Covering a molecule with small reduced density matrices: 6 electrons in 6 orbitals of the molecule SC1=NS1 with its H–S1–C–S4 dihedral at 30°

The molecule CHNS₂ (SMILES SC1=NS1, with its heavy atoms numbered from the left), turned about its S1–C bond so that the dihedral H–S1–C–S4 is 30° (from 180°). Bond lengths in Å: C–N 1.25; C–S4 1.74; S1–H 1.34. We keep 6 electrons in 6 localized RHF/6-31G* orbitals, and freeze the other 40. Filled in the mean field: 1 = σ(S1–H), 2 = σ(C–S4), 3 = π(C–N). Empty: 4 = π*(C–N), 5 = σ*(S1–H), 6 = σ*(C–S4).

H = Σ h_pq E_pq + ½ Σ (pq|rs)(E_pq E_rs − δ_qr E_ps), where E_pq = a_p†a_q + b_p†b_q, and a and b annihilate up and down electrons. Our bounds are for this finite model, defined by these rounded integrals, with h_pq = h_qp, (pq|rs) = (qp|rs) = (rs|pq) and all others zero. Repulsion integrals under 5 were replaced by their mean field. All energies are in millihartree.
h11 = −2255, h22 = −2584, h33 = −2199, h44 = −1924, h55 = −1464, h66 = −1721, h12 = −34, h13 = 19, h14 = 23, h15 = −16, h16 = −16, h23 = −3, h25 = 13, h26 = −236, h34 = −145, h35 = −9, h45 = 32, h46 = 4, h56 = −23
(11|11) = 636, (11|22) = 227, (11|33) = 196, (11|44) = 231, (11|55) = 549, (11|66) = 212, (22|22) = 597, (22|33) = 384, (22|44) = 410, (22|55) = 217, (22|66) = 513, (33|33) = 532, (33|44) = 499, (33|55) = 194, (33|66) = 360, (44|44) = 518, (44|55) = 226, (44|66) = 391, (55|55) = 531, (55|66) = 206, (66|66) = 492
(15|15) = 134, (23|23) = 15, (24|24) = 18, (26|26) = 118, (34|34) = 145, (36|36) = 9, (46|46) = 17
(11|13) = 7, (11|14) = 19, (11|15) = −37, (11|16) = −17, (11|25) = 5, (11|26) = 34, (11|34) = 41, (11|35) = −10, (22|13) = −6, (22|14) = −11, (22|15) = 9, (22|16) = 10, (22|25) = −12, (22|26) = 44, (22|34) = 64, (22|35) = 6, (22|56) = −8, (33|14) = −13, (33|15) = 18, (33|16) = 7, (33|25) = −6, (33|26) = 66, (33|34) = −52, (33|35) = 13, (33|45) = −5, (44|13) = −6, (44|14) = −13, (44|15) = 24, (44|16) = 7, (44|25) = −7, (44|26) = 94, (44|34) = 7, (44|35) = 10, (55|13) = 6, (55|14) = 15, (55|15) = −56, (55|16) = −14, (55|25) = 6, (55|26) = 32, (55|34) = 38, (55|35) = −11, (66|13) = −6, (66|14) = −10, (66|15) = 12, (66|16) = 10, (66|25) = −9, (66|26) = 38, (66|34) = 65, (66|35) = 5, (66|56) = −6
(13|15) = −5, (13|34) = −6, (15|26) = 9, (15|34) = 5, (15|45) = 6, (15|56) = −6, (23|24) = 13, (23|36) = 8, (23|46) = 13, (24|36) = 10, (24|46) = 16, (26|34) = 46, (34|35) = −5, (34|45) = 6, (36|46) = 11

We want to raise a lower bound on the energy E of the lowest singlet by treating small clusters of orbitals exactly. Which clusters should they be, and how much does it matter that they agree where they overlap? The variational 2-RDM (two-electron reduced density matrix) lower bound, or bootstrap, is a semidefinite program. Its unknowns are the one- and two-body moments (expectation values), and it minimizes ⟨H⟩ under conditions that the true state meets. The moments that it finds, the minimizer, need not be those of any state. They can be taken real, and averaged over spin rotations. We start with the sum rules ⟨N⟩ = 6, ⟨E_pq N⟩ = 6⟨E_pq⟩ and ⟨S²⟩ = 0, and with ⟨O†O⟩ ≥ 0 for every O that removes two electrons (the P condition), adds two (Q) or moves one (G). At each step we try several further conditions, and keep the cheapest that gains at least two thirds as much as the best.

For orbital 1, say, α1 = a1†a1, β1 = b1†b1, α1′ = 1 − α1, n1 = E11, m1 = 2 − n1, S1 is its spin, and z1, s1 and d1 project on zero, single and double occupation. A configuration lists the number of electrons in each orbital. The upper bound comes from a truncated configuration-interaction (CI) trial state, here multireference CISD (up to two electrons moved from 222000 or 220200), at −9165.451. Its main configurations, with their weights rounded down, are 222000 95.0%, 220200 3.1%, 022020 0.81%, 202002 0.55%, 211101 0.27%, 221100 0.08%. We build several such states with the help of full CI, which is affordable here, and pick one with a small error. Full CI also guides the search, by showing how much is left to gain. Numbers are computed in floating point unless they are called proved. Proved bounds are rounded outwards. Unproved energies and gains can be off by 1 in their last digit, as we round them so that they add up. Working uses the printed numbers, an expectation value given without working uses the unrounded moments, and a 0 may be a small number rounded.

Step 1. P, Q and G give −9167.093, which leaves a gap of 1.642. We show a few of the moments, rounded, in units of 10⁻⁵. We mostly pick ones that differ a lot from the trial state's, or that a test below depends on.
moment | meaning | trial state | minimizer
d4 | π*(C–N) doubly occupied | 3178 | 3342
z2 | σ(C–S4) empty | 589 | 724
m1m3 | holes in σ(S1–H) times holes in π(C–N) | 114 | 2768
m1n4 | holes in σ(S1–H) times electrons in π*(C–N) | 115 | 2737
S2·S4 | spin correlation of σ(C–S4) and π*(C–N) | 68 | 108
S2·S6 | spin correlation of σ(C–S4) and σ*(C–S4) | −151 | −149
E62² | a pair from σ(C–S4) to σ*(C–S4) | −15084 | −16361
Against the trial state, the minimizer changes the terms of H that move no electrons by +2.72. Among the others, it saves most on moving a pair from σ(C–S4) to σ*(C–S4) (−1.51), then a pair from π(C–N) to π*(C–N) (−0.90), then two electrons from σ(C–S4) and π(C–N) to π*(C–N) and σ*(C–S4) (−0.86).
With K = n4 + n5 + n6 electrons excited, ⟨K(K − 1)⟩/⟨K⟩ would be 1 for double excitations alone. It is 1.03 in the trial state and 1.69 in the minimizer, whose excitations come in larger bunches.

Erdahl's T1 condition is ⟨O†O + OO†⟩ ≥ 0 for any sum O of products of three annihilators. The three-body terms cancel. T2 is like T1, but for products of a creator followed by two annihilators. The negative eigenvalues of the whole T1 matrix, over spin orbitals, add up to −5942 in those units, with most weight on products of the orbitals 144 (14%), 335 (14%), 236 (10%) and 346 (9%). Those of T2 add up to −33969, led by 3†14 (11%), 4†35 (10%), 4†34 (5%) and 3†34 (4%).

To find the numbered tests, we scan thousands of simple inequalities at the minimizer, and pick a few that it breaks, favouring short ones with a large estimated gain.

(1) W = S3·S4 − S2·S4 vanishes unless π*(C–N) has an unpaired electron. If only orbital 3 has one too, W ≥ −¾, and if only 2 has, W ≥ −¼. If both have, W is 0 in the quartet and ±½√3 in the doublets. So, rounding down, W ≥ −⅞ s4.
⟨⅞ s4 + S3·S4 − S2·S4⟩ = ⅞(245) + (−185) − 108 ≈ −79, which is impossible. The trial state gives 58.

(2) The spin of σ(C–S4) can't pair fully with π(C–N) and σ*(C–S4) at once. They have spin j ≤ 1, and its product with a spin ½ is at least −(j + 1)/2. So S2·(S3 + S6) ≥ −s2.
⟨s2 + S2·S3 + S2·S6⟩ = 202 + (−121) + (−149) = −68, which is impossible. The trial state gives 5.6.

We can ask that a few orbitals have a positive reduced density matrix, with only the electron numbers and spins that the other orbitals can complete. Its higher moments are new unknowns, shared with any other condition on those orbitals.
A condition's cost is its number of Lagrange multipliers: one for an equation or inequality, and r(r + 1)/2 for each spin block with r rows, which makes 2034 for P, Q and G. Its least eigenvalue is that of its matrix at the current minimizer, in the moments' units, with a row for each distinct product of operators. Its gain is the rise in the bound when we add it and solve again. A density matrix has a row for each allowed state. Higher moments are chosen to make the least eigenvalue as large as possible, even where kept conditions share them.
We rank the small sets of orbitals by an estimate of their gain, and try the leading ones and a few others. Once we have kept two sets of four orbitals, we rank only sets of three, and try a set of four only if a test points to it or it was a runner-up in the last step.
condition | cost | least eigenvalue | gain
density matrix of {2,3,4} | 105 | −8.9 | 0.320
density matrix of {2,3,6} | 105 | −8.9 | 0.564
density matrix of {2,4,6} | 105 | −10 | 0.598
density matrix of {3,5,6} | 105 | −11 | 0.028
density matrix of {2,3,4,6} | 860 | −8.5 | 1.078
density matrix of {2,4,5,6} | 860 | −3.4 | 0.669
We keep the density matrix of {2,3,4,6}, and the gap falls to 0.564.

T2′ extends T2 by letting each of its two squares add its own single annihilators, on any of the same orbitals, to O. Braces limit O to some orbitals. Doublet or quartet limits O to that spin. An independent density matrix keeps its higher moments to itself, which matters only if it has two or more orbitals in common with another. Three-positivity is ⟨O†O⟩ ≥ 0 for every O with terms of degree one and three, with the three-body moments as new unknowns.
How much of that density matrix was needed? Each of these follows from it, and is tried in its place.
condition | cost | least eigenvalue | gain | part of its gain
T1 on {2,3,4,6} | 220 | −192 | 0.994 | 92%
quartet T2 on {2,3,4,6} | 300 | −201 | 0.990 | 92%
density matrices of {2,3,4}, {2,3,6}, {2,4,6} and {3,4,6} | 420 | −11 | 0.718 | 67%
independent density matrices of {2,3,4}, {2,3,6}, {2,4,6} and {3,4,6} | 420 | – | 0.651 | 60%
T2′ on {2,3,4,6} | 2928 | −422 | 1.063 | 99%
T1 on {2,3,4,6} plus T2′ on {2,3,4,6} | 3148 | – | 1.063 | 99%
three-positivity on {2,3,4,6} | 5732 | −342 | 1.074 | over 99%

Step 2.
moment | meaning | trial state | minimizer
m1m3 | holes in σ(S1–H) times holes in π(C–N) | 114 | 2695
m1n6 | holes in σ(S1–H) times electrons in σ*(C–S4) | 10 | 295
m2n6 | holes in σ(C–S4) times electrons in σ*(C–S4) | 2607 | 2734
m3n5 | holes in π(C–N) times electrons in σ*(S1–H) | 152 | 2743
E51² | a pair from σ(S1–H) to σ*(S1–H) | −18144 | −18625
⟨K(K − 1)⟩/⟨K⟩ is 1.56, against 1.03 in the trial state.

(3) An odd number of electrons in σ(S1–H), σ(C–S4) and σ*(C–S4) leaves a net spin. With Y = m1 + m2 − n6 − 1 and T = S1 + S2 + S6, Y + 2Tz is odd, so its square is at least 1, and averaging over rotations gives 3Y² + 4T² ≥ 3.
⟨Y²⟩ = ⟨1 − m1 − m2 + 3 n6 + 2 z1 + 2 z2 + 2 d6 + 2 m1m2 − 2 m1n6 − 2 m2n6⟩ = 100000 − 1778 − 1541 + 3(1525) + 2(878) + 2(618) + 2(610) + 2(107) − 2(295) − 2(2734) = 99624
⟨T²⟩ = ⟨¾ s1 + ¾ s2 + ¾ s6 + 2 S1·S2 + 2 S1·S6 + 2 S2·S6⟩ = ¾(22) + ¾(306) + ¾(306) + 2(8) + 2(−11) + 2(−160) = 149.5
⟨3Y² + 4T² − 3⟩ = 3(99624) + 4(149.5) − 300000 = −530, which is impossible. The trial state gives 567.

(4) This tests the amplitude for moving a pair from π(C–N) to π*(C–N) with the T1 operators u = a3b3a5 and v = a4b4a5, writing (u,v) for ⟨u†v + vu†⟩.
(u,u) = ⟨α3β3α5 + α3′β3′α5′⟩ = ⟨½ n5 + z3 − ½ m3n5⟩ = ½(1800) + 3204 − ½(2743) = 2732.5
(v,v) = ⟨α4β4α5 + α4′β4′α5′⟩ = ⟨1 − n4 − ½ n5 + d4 + ½ n4n5⟩ = 100000 − 6796 − ½(1800) + 3194 + ½(2525) = 96760.5
(u,v) = ⟨a4†b4†b3a3⟩ = ⟨½ E43²⟩ = ½(−34990) = −17495
For O = 6u + v, (O,O) = 36(2732.5) + 96760.5 + 12(−17495) = −14809.5, which is impossible. The trial state gives 29023.

condition | cost | least eigenvalue | gain if independent | gain
density matrix of {1,2,6} | 105 | −2.3 | 0.006 | 0.015
density matrix of {1,3,4} | 105 | −45 | 0.070 | 0.077
density matrix of {1,3,5} | 105 | −32 | – | 0.102
density matrix of {1,5,6} | 105 | −3.0 | – | 0.011
density matrix of {3,4,5} | 105 | −46 | 0.058 | 0.071
density matrix of {1,2,3,4} | 860 | −20 | 0.106 | 0.121
density matrix of {1,3,4,5} | 860 | −26 | 0.149 | 0.160
We keep the density matrix of {1,3,4,5}, and the gap falls to 0.404.

Step 3.
moment | meaning | trial state | minimizer
m1m2 | holes in σ(S1–H) times holes in σ(C–S4) | 8 | 88
m3n4 | holes in π(C–N) times electrons in π*(C–N) | 13072 | 13123
n5n6 | electrons in σ*(S1–H) times electrons in σ*(C–S4) | 8 | 88
E51² | a pair from σ(S1–H) to σ*(S1–H) | −18144 | −18517
E45E64 | electrons from σ*(S1–H) to π*(C–N) and from π*(C–N) to σ*(C–S4) | 5 | 115

The negative eigenvalues of T1 add up to −1176, led by 125 (14%), 346 (12%), 156 (9%) and 236 (9%). Those of T2 add up to −3755, led by 6†15 (5%), 4†26 (4%), 2†15 (4%) and 5†56 (4%).

(5) This tests the amplitude for moving an electron from σ*(S1–H) to σ*(C–S4) with the T1 operators u = a3a4a5 and v = a3a4a6.
(u,u) = ⟨α3α4α5 + α3′α4′α5′⟩ = ⟨½ m3 − ¼ m3n4 − ¼ m3n5 + ¼ n4n5 + ⅓ S3·S4 + ⅓ S3·S5 + ⅓ S4·S5⟩ = ½(6783) − ¼(13123) − ¼(201) + ¼(176) + ⅓(−219) + ⅓(−3) + ⅓(−16) ≈ 25.2
(v,v) = ⟨α3α4α6 + α3′α4′α6′⟩ = ⟨½ m3 − ¼ m3n4 − ¼ m3n6 + ¼ n4n6 + ⅓ S3·S4 + ⅓ S3·S6 + ⅓ S4·S6⟩ = ½(6783) − ¼(13123) − ¼(416) + ¼(405) + ⅓(−219) + ⅓(72) + ⅓(−139) ≈ 12.7
(u,v) = ⟨−a6†a5α3′ + a6†a5α4⟩ = ⟨−⅙ E65m3 + ⅙ E65n4 − ⅙ E63E35 − ⅙ E45E64⟩ = −⅙(33) + ⅙(−65) − ⅙(50) − ⅙(115) ≈ −44
For O = u + v, (O,O) = 25.2 + 12.7 + 2(−44) ≈ −50, which is impossible. The trial state gives 29.1.

condition | cost | least eigenvalue | gain if independent | gain
density matrix of {1,2,5} | 105 | −0.42 | 0.002 | 0.002
density matrix of {1,2,6} | 105 | −0.98 | 0.001 | 0.005
density matrix of {2,5,6} | 105 | −2.4 | 0.013 | 0.023
density matrix of {3,4,5,6} | 860 | −1.5 | 0.025 | 0.037
We keep the density matrix of {3,4,5,6}, and the gap falls to 0.367.

In one more step we solve with 5 conditions, but the one that we would keep narrows the gap by only 3%. We stop without it.

These three additions cost 2580. Leaving out each addition in turn would lose 0.641, 0.055 and 0.037. For comparison, P, Q and G would leave 0.742 with the density matrices of all triples at a cost of 2100, or 0.427 with all of T1 at a cost of 2695, or 0.279 with all of T2′ at a cost of 30201.

For the conditions that we kept, the Lagrange multipliers write H as a constant plus terms with nonnegative expectation values (a sum-of-squares certificate, too long to print). Rounding them and the trial state, checking in exact arithmetic and rounding the result outwards proves −9165.819 ≤ E ≤ −9165.451.
Evaluating the certificate in the trial state shows where the remaining gap is, rounded so as to add up: 0.021 in P, 0.030 in Q, 0.247 in G, 0.037 in the density matrix of {2,3,4,6}, 0.008 in the density matrix of {1,3,4,5} and 0.024 in the density matrix of {3,4,5,6}. Full CI gives −9165.707, so 0.256 of the gap is the trial state's own error.